Torsional levels of propionyl fluoride

Let φ be the O–C–C–C dihedral angle of propionyl fluoride (SMILES CCC(=O)F). In cm⁻¹, on 2π-periodic functions,

H = −(d/dφ)F(d/dφ) + V, F = 1.2 + 0.01 cos φ + 0.1 cos 2φ,
V = 438 − 171 cos φ − 47 cos 2φ − 202 cos 3φ − 18 cos 4φ.

V was fitted to MP2/def2-TZVP energies along a relaxed scan (rms error 2 cm⁻¹), and F to the inverse reduced moment of inertia; the rounded numbers define H. Let E₀ < E₁ < … be the levels whose states are even in φ. Bound the ground level E₀ and the spacings above it, and find what they prove about the shape of propionyl fluoride. All claims are about this model, not about experiment.

Bounds, including derived ones, the tabulated min U and any figure marked "at least", are rounded outwards (lower ones down, upper ones up). Percentages come from the printed numbers.

Between 0° and 180°, V peaks at 65° (594.2) and 180° (746.0). The well at 0° has V = 0.000 and V″ = 2465.00, so its harmonic quantum is √(2·1.31000·2465.00) = 80.364 and its harmonic ground level 40.182. The well at 115° has V = 348.484 and V″ = 1513.71, so its harmonic quantum is √(2·1.13178·1513.71) = 58.535 and its harmonic ground level 377.752.

For any S(φ), Barta's inequality with exp S gives E₀ ≥ min U, where U = V − (FS′)′ − FS′². A cosine series S makes U a polynomial in cos φ, whose minimum is checked by Sturm's theorem.

S = 18 cos φ gives U ≈ 251.7 − 151.1 cos φ + 131.4 cos 2φ − 198.5 cos 3φ − 9.9 cos 4φ, with the minima 23.6 at 0° and 28.4 at 108°.

S = 19.445 cos φ + 2.633 cos 2φ gives a U with the minima 39.2418 at 7° and 39.2698 at 89°.

S = 17.6636741 cos φ + 3.73813728 cos 2φ − 0.2910485 cos 3φ gives a U with the minima 39.295791 at 0°, 39.295791 at 12° and 39.295791 at 34°.

cosines in S | best min U found | distance to the upper bound 39.295796, relative to the zero-point energy 39.3 | time
1 | 23.5 | 40% | 70 ms
2 | 39.241 | 0.14% | 100 ms
3 | 39.295790 | 1.5×10⁻⁵% | 200 ms

Excited levels need another argument. Keep cos mφ for m ≤ M. Within the omitted waves H ≥ 1.09m², and only the first 4 of them couple back, so a finite matrix bounds every level from below. That floor passes E₃ only from m ≈ √(377.1/1.09) = 18.6. The upper ends are Ritz values, and the results after this table use M = 36. Rows that would repeat the one above are left out.

M | E₀ | E₃ | time
8 | [−4, 47] | [113, 450] | 6 ms
12 | [37.5, 39.8] | [224, 389] | 8 ms
16 | [39.275, 39.310] | [323, 378] | 10 ms
20 | [39.29564, 39.29596] | [377.139511, 377.139605] | 10 ms
24 | [39.295794, 39.295797] | [377.139590, 377.139592] | 20 ms
28 | [39.295795, 39.295796] | [377.139591, 377.139592] | 20 ms

In this table Barta's bound with 3 cosines is passed at M = 24. The lowest harmonic level, 40.182, is too high by at least 0.88.

With E₁ in [190.3075, 190.3076], the spacing E₁ − E₀ is 151.01 to 151.02. The same truncation works in the other sector, where the bounds are subtracted before rounding. Among sin mφ, the lowest level is 77.171 to 77.172 above E₀. E₀ is about 554.9 below the lowest peak, at 65°.

Which levels belong to the well at 115°? A Ritz vector's residual, over the certified distance to the neighbouring levels, bounds the error in any probability (Davis–Kahan), here by 9×10⁻⁶. The weights from 65° to 180°, with its symmetric images, are:

level | energy | weight
E₀ | [39.295795, 39.295796] | ≤ 0.001
E₁ | [190.3075, 190.3076] | ≤ 0.001
E₂ | [327.2186, 327.2187] | ≤ 0.001
E₃ | [377.139591, 377.139592] | ≥ 0.999

So E₃ is the first of these levels to lie mostly in that range, and it is below the well's rim, 594.2. That conformer of propionyl fluoride is 337.84 to 337.85 cm⁻¹ above the ground level. Against the well at 0°, the minima alone would say 348.48, and the harmonic levels 337.57.

Gaps and ratios use the printed bounds unless stated. Intermediate decimals and uncertified values are each rounded from full precision.